Closed-walk bounds for the Γ-matrix Kitaev model on the star lattice with centred triangles, K = (1, 3, 1)

Spins 3/2, each with five anticommuting Hermitian matrices Γ that square to 1, sit on the infinite star lattice with centred triangles. Its 2D cell has eight sites (A1 to A6, B1, B2), and A6(0,−1) is A6 shifted by (0,−1) cells. Each cell's 15 bonds form three symmetry classes:
class 1, K₁ = 1: A1–A2, A1–A3, A2–A3, A4–A5, A4–A6, A5–A6 (making triangles)
class 2, K₂ = 3: A1–A6(0,−1), A2–A4, A3–A5(−1,0) (making dimers)
class 3, K₃ = 1: A1–B1, A2–B1, A3–B1, A4–B2, A5–B2, A6–B2 (spokes, making three-arm stars)
A site uses a different Γ for each of its bonds in H = Σ K ΓᵢΓⱼ. Bound the ground-state energy per site, e, without assuming a flux sector.

Bounds are rounded outwards (lower ones down, upper ones up), and any percentage after “over” down. Gaps come from the printed bounds.

Kitaev's mapping turns H into free Majorana fermions with conserved bond signs uᵢⱼ = −uⱼᵢ = ±1. For the best signs, e = −⟨|ε|⟩/2, averaged over the eigenvalues ε of Mᵢⱼ = iKuᵢⱼ. Row sums show |ε| ≤ 6. The moments μₙ = ⟨εⁿ⟩ count closed walks, and odd loops cancel against their reverses. Let w₁ be the mean product of iu around these loops, from −1 (π flux) to 1:
w₁: A1–A2–A3–B1, six squares a cell
With ΣK² = 12 at A1 and 3 at B1,
  μ₂ = 39/4
  μ₄ = 627/4 + 6w₁
  μ₆ = 5751/2 + 297w₁
  μ₈ = 226587/4 + 10092w₁

Cauchy–Schwarz gives e ≥ −√μ₂/2 ≥ −1.5613. An even polynomial that touches t = |ε| from above at 2 and 4 uses more:
  2816 + 1200t² − 48t⁴ + t⁶ − 3456t = (t − 2)²(t − 4)²(44 + 12t + t²) ≥ 0.
Averaging gives 3456⟨|ε|⟩ ≤ 19735/2 + 9w₁, which is at most 19753/2, at w₁ = 1. So e ≥ −19753/13824 > −1.4289.

For a trial sector, take u = 1 along each bond as listed, but −1 on A1–A3 and A4–A6, repeated in every cell. Then w₁ = −1, and this sector has μ₄ = 603/4 and μ₆ = 5157/2. Hölder's inequality gives e ≤ −√(μ₂³/μ₄)/2 ≤ −1.2397, and polynomials under |ε| of degree 8, 12, 16 and 60 give −1.3099, −1.3281, −1.3359 and −1.3660. An uncertified band sum is −1.3663.

Any even polynomial above |ε| on [0, 6] bounds e from below once every loop is given its worst flux. A linear program picks one of each degree, and Sturm's theorem checks it. The last two columns describe the uncertified optimum, and like the gap they use the loop relations.
degree | loop types | e ≥ | with loop relations | relative gap to −1.3660 | touches at t | w₁
2 | 0 | −1.5613 | −1.5613 | 14% | 3.1 | –
4 | 1 | −1.5021 | −1.5021 | 10% | 2.8, 6.0 | −1
6 | 1 | −1.4212 | −1.4212 | 4.0% | 1.7, 4.3 | −0.39
8 | 1 | −1.4103 | −1.4103 | 3.2% | 1.4, 4.1, 6.0 | −0.82
10 | 5 | −1.3874 | −1.3871 | 1.5% | 1.0, 3.3, 4.5 | −0.79
12 | 6 | −1.3833 | −1.3833 | 1.3% | 0.9, 3.2, 4.4, 6.0 | −1
14 | 22 | −1.3773 | −1.3736 | 0.56% | 0.7, 2.7, 3.9, 4.6 | −0.87
16 | 115 | −1.3759 | −1.3717 | 0.42% | 0.6, 2.6, 3.8, 4.5, 6.0 | −0.94
The 2405 loop relations at degree 16 are among the linear inequalities that follow when two loops' signs fix that of a third.

The best lower bound is the table's entry for degree 16 with loop relations, from a separate polynomial that isn't printed. So −1.3717 ≤ e ≤ −1.3660. At degree 16 with the loop relations, w₁ ≥ 0.23 would force e ≥ −1.3659, so over 38% of those squares have π flux. The 0.0057 between the bounds is too wide for this energy argument to fix the sign of w₁.